Band bottom of a face-centred cubic array of quantum dots with space group Fm3̄m

A particle in the infinite continuum has H = −∇²/(4π²) + V. The cell is spanned by perpendicular vectors of length 1, with extra translations (0, 1/2, 1/2), (1/2, 0, 1/2) and (1/2, 1/2, 0). With centres in fractional coordinates, V = −5 in a ball of radius 0.23 centred at (0, 0, 1/2); and V = 0 elsewhere. Bound its least energy E₀.

Bounds are rounded outwards (lower ones down, upper ones up), and each term in a sum's upper bound is rounded up. Percentage widths come from the printed numbers.

The balls fill f = 4×(4π/3)×0.23³ ≈ 0.20386 of the cell. So ⟨V⟩ ≈ −1.0193, its variance is σ² ≈ 4.058, and −5 ≤ E₀ ≤ −1.01. Wave vectors are listed in the reciprocal basis, so exp(2πi G·r) is periodic for integers G = (h, j, l) that are all even or all odd, and |G|² = h² + j² + l². The ground state is periodic, and every wave but the constant has kinetic energy t = |G|² ≥ 3. Temple's bound fails, since 3 − 5 doesn't exceed ⟨V⟩. Capping all those t at 3 lowers H to 3 + V minus 3 times the projector on the constant. So E is a lower bound if 3 + V − E is positive, with harmonic mean at least 3. At E = −3.02 that mean is 1/(0.20386/1.02 + 0.79614/6.02) ≈ 3.011.

The Fourier coefficients are V(G) = V f F S, where F = 3(sin x − x cos x)/x³ at x = 2π|G| × radius, and S is the mean of exp(−2πi G·r) over the centres. Let w sum |V(G)|² over a set of equivalent G, so that by Parseval the w total σ². Off the constant, H ≥ t − 5, so by the Schur complement any E below −2 with Σ w/(t − 5 − E) ≤ ⟨V⟩ − E is a lower bound. Try E = −3.21, with F and w calculated from unrounded values:

G | count | t | x | F | S | w | w/(t − 1.79) ≤
(1, 1, 1) | 8 | 3 | 2.50 | 0.499 | −1 | 2.066 | 1.708
(2, 0, 0) | 6 | 4 | 2.89 | 0.379 | 1 | 0.8942 | 0.405
(2, 2, 0) | 12 | 8 | 4.09 | 0.069 | 1 | 0.0601 | 0.010
(3, 1, 1) | 24 | 11 | 4.79 | −0.038 | −1 | 0.0354 | 0.004
(2, 2, 2) | 8 | 12 | 5.01 | −0.058 | 1 | 0.0275 | 0.003
(4, 0, 0) | 6 | 16 | 5.78 | −0.086 | 1 | 0.0463 | 0.004
(3, 3, 1) | 24 | 19 | 6.30 | −0.075 | −1 | 0.142 | 0.009
(4, 2, 0) | 24 | 20 | 6.46 | −0.069 | 1 | 0.118 | 0.007

The remaining 0.669, or 16% of σ², has t ≥ 24 and adds at most 0.031. The total, 2.181, is under ⟨V⟩ − E ≥ 2.190, so E₀ ≥ −3.21, which is worse than −3.02.

In real space, cut out a ball of radius 0.353 around each dot, with a free (Neumann) wall, which can only lower the energy. These don't overlap, and H ≥ 0 between them. At E = −2.62 the radial solution sin(qr)/r has q ≈ 9.693, no node, and u′/u ≈ −11.85 at r = 0.23. The outer solution, with decay rate 10.17 and no slope at the wall, has the lower value −11.94 there. Joined, they make a positive u with Hu ≥ Eu, so E₀ ≥ −2.62, which is better than −3.02.

Now keep all waves below t = Λ, and write [g] for a function's matrix in them. Schur's bound subtracts ([V²] − [V]²)/(Λ − 5 − E) from [V]. Capping the kinetic energy at Λ replaces [V] by [1/(Λ + V − E)]⁻¹ − Λ + E, since a positive g is at least [1/g]⁻¹. Either way, E is a lower bound if t plus that matrix has no eigenvalue below E.

waves | Λ | Ritz (upper) | Schur | capped | width/(⟨V⟩ − E₀) | time
1 | 3 | −1.01 | −3.59 | −3.02 | 135% | 3 ms
15 | 8 | −2.37 | −2.80 | −2.63 | 18% | 3 ms
59 | 16 | −2.473 | −2.567 | −2.551 | 5.3% | 7 ms
169 | 32 | −2.498 | −2.523 | −2.521 | 1.5% | 31 ms
411 | 56 | −2.5025 | −2.5127 | −2.5122 | 0.65% | 0.2 s
965 | 99 | −2.5042 | −2.5085 | −2.5084 | 0.28% | 1.8 s

So −2.5084 ≤ E₀ ≤ −2.5042. The table's percentages take ⟨V⟩ − E₀ as 1.4849. From 169 waves on, the width falls about as Λ^−1.5. The Ritz state has kinetic energy 1.4, and 79% of its weight in the balls, which fill 20%.

Second-order perturbation theory has Σw/t ≈ 0.689 + 0.224 + 0.008 + 0.003 + 0.002 + 0.003 + 0.007 + 0.006, plus at most 0.028. Its energy, in [−1.99, −1.96], is provably too high.

At other strengths:

V scaled by | ⟨V⟩ | capped, one wave | E₀ from 411 waves
−1 | 1.02 | 0.40 | [0.512, 0.517]
0.25 | −0.25 | −0.37 | [−0.327, −0.326]
1 | −1.02 | −3.02 | [−2.5122, −2.5025]
4 | −4.08 | −17.70 | [−16.525, −16.466]